One electron on the bare nuclei of C₂H₃NS (SMILES N#CCS)

The 7 nuclei of C₂H₃NS are fixed by this idealized Z-matrix, in bohr and degrees:
N1
C2 N1 2.2
C3 C2 2.75 N1 180
S4 C3 3.45 C2 113
H5 C3 2.05 C2 110 S4 −120
H6 C3 2.05 C2 110 S4 120
H7 S4 2.55 C3 97 C2 55
One nonrelativistic electron in ℝ³ has H = −½Δ − Σ Zᵢ/rᵢ in atomic units. We enclose the deepest levels of this ion, C₂H₃NS³⁷⁺.

Bounds are rounded outwards (lower ones down, upper ones up). Percentages come from the printed numbers.

Near a nucleus Z, the other 6 attract by Φ + U₁ + U₂ + …, where the multipole Uₗ has the angular mean square (Mₗrˡ)²/(2l+1), so M₁ is the field. Its 1s level should be near e = −Z²/2 − Φ. Distances are shown rounded, but all sums use them unrounded.
S4: Φ = 7/7.05 + 6/5.18 + 6/3.45 + 2×1/4.51 + 1/2.55 ≈ 4.725, so e ≈ −132.725. The fields, 0.50 from C3, 0.22 from C2, 0.15 from H7, 0.14 from N1 and 2 more, combine to M₁ = 0.924; M₂ = 0.178 and M₃ = 0.056.

Cutting space into disjoint balls and their exterior, with Neumann conditions, lowers every level. For a nucleus alone in a ball of radius d, the slopes of hydrogen's regular s and p solutions at Zd give floors, in units of Z²: S (d = 1) has its first two levels above −0.501×256 and −0.126×256; N (d = 0.7) has no level under −0.508×49; C (d = 0.7) has no level under −0.522×36; H (d = 0.6) has no level under −2.557. In S4's ball the others attract by at most Σ Z/(distance − 1) ≈ 7/6.05 + 6/4.18 + 6/2.45 + 2×1/3.51 + 1/1.55, which rounds up to 6.3. The exterior's potential is harmonic, so it is lowest on some ball's surface. For each ball, here are that attraction, the floors under its first two levels, and the floor under the potential on its surface.
ball | others | first | second | surface
N1 | 8.5 | −33.4 | – | −18.5
C2 | 12.0 | −30.8 | – | −20.6
C3 | 12.2 | −31.0 | – | −20.8
S4 | 6.3 | −134.6 | −38.6 | −22.3
H7 (the worst H) | 12.6 | −15.2 | – | −14.3
So at most one level lies under ρ = −38.6, set by S4's second level, and the ground energy is at least −134.6, against −722 for the united atom. The balls tried give no ρ a full hartree above the 1s levels of C and N, so those aren't enclosed.

With that count, Temple's lower bound lies about σ²/(−38.6 − e) under the energy of a trial function with variance σ². A plain 1s has σ² ≈ M₁²/Z² + 9M₂²/2Z⁴ + 45M₃²/Z⁶. The factor 1 + Σ Uₗ(1/(lZ²) + r/((l+1)Z)), over l ≤ L, cancels those multipoles and gains about 9M₁²/4Z⁴ + 15M₂²/2Z⁶ + 525M₃²/8Z⁸.
S4: σ² ≈ 0.924²/256 + 0.178²/14564 + 0.056²/372827 ≈ 0.0033, and with every remainder bounded it is at most 0.0034, costing 0.0034/94.1 = 3.6×10⁻⁵. Polarizing gains 2.9×10⁻⁵ + 1.4×10⁻⁸ + 4.8×10⁻¹¹, and leaves σ² ≤ 2.4×10⁻⁶, 1.6×10⁻⁸, 6.3×10⁻⁹ for L = 1, 2, 3.

Temple's and Ritz's bounds take 70 ms of interval arithmetic. The table has the level's enclosure without polarization, its widths before rounding as L grows, and the best enclosure.
level | near | L=0 | widths at L=1, 2, 3 | best | width/Φ
1 | S4 | [−132.724590, −132.724554] | 2×10⁻⁸, 2×10⁻¹⁰, 7×10⁻¹¹ | [−132.724583647, −132.724583645] | 4×10⁻⁸%

To more digits S4's e is in [−132.7245544, −132.7245543], so level 1 lies between 2.92×10⁻⁵ and 2.94×10⁻⁵ below it. The balls' −134.6 was 1.4% too low.